Two proposed lower bounds for As

In atomic units and in the continuum, 33 electrons around a fixed charge 33 have H = Σ (pᵢ²/2 − 33/rᵢ) + Σ 1/rᵢⱼ, with 528 pairs. E is the lowest energy.
Test these claims.
(a) Two electrons in the bare 1s orbital repel by at least 528/35, from ⟨r₁₂⟩ = 35/528. Adding that to the bare shells, E ≥ −(1089/2)·(2 + 8/4 + 18/9 + 5/16) + 528/35.
(b) Bazley's projection gives a pair a repulsion of at least 528/35, from ⟨r₁₂⟩ = 35/528. With 528 pairs added to the bare shells, E ≥ −(1089/2)·(2 + 8/4 + 18/9 + 5/16) + 528·528/35.

Final and intermediate bounds are rounded outwards (lower ones down, upper ones up). Gaps come from the printed bounds.

1. A trial state. For this bound, take the filling 1s² 2p⁶ 2s² 3d¹⁰ 3s² 3p⁶ 4f⁵, which needn't be the atom's own. Average over determinants and drop exchange. By Newton's theorem each pair repels by at most ⟨1/r⟩ of its later member, so each subshell sees a point charge Z* and can be hydrogenic. Within a nodeless one there is a further factor 1 − C(4n, 2n)/16ⁿ, at most 5/8 for 1s, 0.73 for 2p, 0.78 for 3d and 0.81 for 4f. Some combination of hydrogenic 2p and 3p is orthogonal to the 2p already chosen, and serves as 3p with energy at most −Z*²/18; likewise for 2s and 3s.
1s²: Z* = 33 − 5/16 = 32.6875, energy −2·32.6875²/2 ≤ −1068
2p⁶: Z* = 33 − 2 − 2.5·0.73 = 29.175, energy −6·29.175²/8 ≤ −638
2s²: Z* = 33 − 8 − 0.5 = 24.5, energy −2·24.5²/8 ≤ −150
3d¹⁰: Z* = 33 − 10 − 4.5·0.78 = 19.49, energy −10·19.49²/18 ≤ −211
3s²: Z* = 33 − 20 − 0.5 = 12.5, energy −2·12.5²/18 ≤ −17
3p⁶: Z* = 33 − 22 − 2.5 = 8.5, energy −6·8.5²/18 ≤ −24
4f⁵: Z* = 33 − 28 − 2·0.81 = 3.38, energy −5·3.38²/32 ≤ −1.7
The sum is −2109.7, and rounding up, E ≤ −2109.

2. A bound that holds. Without repulsion the levels −1089/(2n²) fill as 2, 8, 18, 5, so E ≥ −(1089/2)·(2 + 8/4 + 18/9 + 5/16) = −109989/32 ≥ −3438.

3. The claims.
(a) comes to −3423 (rounded down), and is sound. Bazley's projection gives Σ 1/rᵢⱼ ≥ (528/35)n↑n↓ for the 1s occupations, and avoiding it by a move to n = 4 costs 16335/32.
(b) comes to 4528 (rounded down), and is false: the trial state lies at least 6637 below it. The projection only counts pairs with both electrons in 1s, and at most one of the 528 is there.

Result: −3423 ≤ E ≤ −2109. Relative to the trial state's total binding, 2109, the gaps are 63.0% (no repulsion) and 62.3% (claim (a)).